A donor off centre in a square quantum well

An electron between hard walls at z = 0 and 0.5 has H = ½p² − 1/r, with r measured from z = 0.0625 on the axis, in effective atomic units. In the continuum, enclose E, the third level with L_z = 0, measured from 2π².

Bounds are rounded outwards (lower ones down, upper ones up), with the costs Δ rounded down, and θ and the lowest K up. Percentages come from the printed bounds, and the one after “at most” is rounded up.

With ρ the distance in the plane, 1/r ≤ 1/ρ gives the two-dimensional level n = 5/2, E ≥ −2/25.

Subband n is sin(nπz/0.5). The next six subbands, 2, 3, 4, 5, 6 and 7, cost 3, 8, 15, 24, 35 and 48 times 2π² more than the lowest, or at least Δ = 59.2, 157, 296, 473, 690 and 947. Hydrogen's ground state gives ⟨1/r⟩ ≤ √(2⟨K⟩) for the whole kinetic energy K. The ratio of that bound to K's excess over the threshold falls as K grows. So in the higher subbands it is greatest at their lowest K, about 79, where it's √158/59.2 ≤ θ = 0.22. So 0.78Δ is left after the attraction. Let V(ρ) be the elements of 1/r from the lowest subband, with V₁ the diagonal one. Keeping that subband alone, the planar well of depth V₁ bounds E from above. Completing a square with each higher subband's remaining cost gives the deeper well W = V₁ + ΣV²/(0.78Δ), which bounds it from below. The table shows three of the V. Its W sums five, unrounded, and charges the rest of the variance to the sixth Δ.
ρ | 1/ρ | V₁ | V to 2 | V to 3 | V to 4 | variance of 1/r | W | 1/ρ + 0.0001
0.02 | 50.0 | 7.83 | 5.5 | 3.8 | 2.7 | 58 | 8.64 | 50.0
0.04 | 25.0 | 6.85 | 3.9 | 2.1 | 1.2 | 22 | 7.22 | 25.0
0.1 | 10.0 | 5.20 | 1.9 | 0.49 | 0.12 | 3.8 | 5.28 | 10.0
0.2 | 5.00 | 3.69 | 0.73 | 0.020 | −0.0050 | 0.53 | 3.70 | 5.00
0.5 | 2.00 | 1.86 | 0.10 | −0.020 | 0.0034 | 0.011 | 1.86 | 2.00
1 | 1.00 | 0.979 | 0.016 | −0.0040 | 0.0010 | 2.6e-4 | 0.979 | 1.00
2 | 0.500 | 0.497 | 0.0021 | −5.7e-4 | 1.6e-4 | 4.6e-6 | 0.497 | 0.500
5 | 0.200 | 0.200 | 1.3e-4 | −3.8e-5 | 1.1e-5 | 2.0e-8 | 0.200 | 0.200
10 | 0.100 | 0.100 | 1.7e-5 | −4.7e-6 | 1.3e-6 | 3.1e-10 | 0.100 | 0.100
30 | 0.0333 | 0.0333 | 6.3e-7 | −1.8e-7 | 5.0e-8 | 4.3e-13 | 0.0333 | 0.0334
The last column is proved to exceed W, so E ≥ −0.0001 − 1²/(2·2.5²) ≥ −0.0801, which gains nothing. The mean squared separation along z is 0.25·(43/192 − 0.5/π²) ≈ 0.0433, so far out V₁ ≈ 1/ρ − 0.0217/ρ³.

Fine staircases put V₁'s level between −0.069780 and −0.069718, so E ≤ −0.069718. All the V² add up to the variance of 1/r in the lowest subband, so W's sum can stop after a few terms, with the remainder charged to the next Δ:
terms | next Δ | lower | gap/binding | seconds
0 | 59.2 | −0.069937 | 0.31% | 0.7
1 | 157 | −0.069906 | 0.27% | 0.6
2 | 296 | −0.069901 | 0.26% | 0.7
3 | 473 | −0.069900 | 0.26% | 0.6
5 | 947 | −0.069899 | 0.26% | 0.6
So one subband misses at most 0.26% of the binding energy, which is taken at the upper bound. The staircases' own error is 34% of the last gap.

The one-subband state has ⟨ρ⟩ ≈ 10.9 and ⟨V₁⟩ ≈ 0.133, and ⟨V²⟩/Δ is 0.0049/59.2 ≈ 8.3e-5 for 2, 0.0010/157 ≈ 6.4e-6 for 3, 4.3e-4/296 ≈ 1.5e-6 for 4, 1.5e-4/473 ≈ 3.2e-7 for 5 and 4.1e-5/690 ≈ 5.9e-8 for 6 (uncertified).

Scaling the whole geometry, with each E measured from its own subband:
width | θ | lower | upper | gap/binding
0.15 | 0.064 | −0.0754421 | −0.0753921 | 0.066%
0.3 | 0.13 | −0.0726249 | −0.0725315 | 0.13%
0.4 | 0.18 | −0.071158 | −0.071024 | 0.19%
0.5 | 0.22 | −0.069899 | −0.069718 | 0.26%
0.6 | 0.26 | −0.068799 | −0.068560 | 0.35%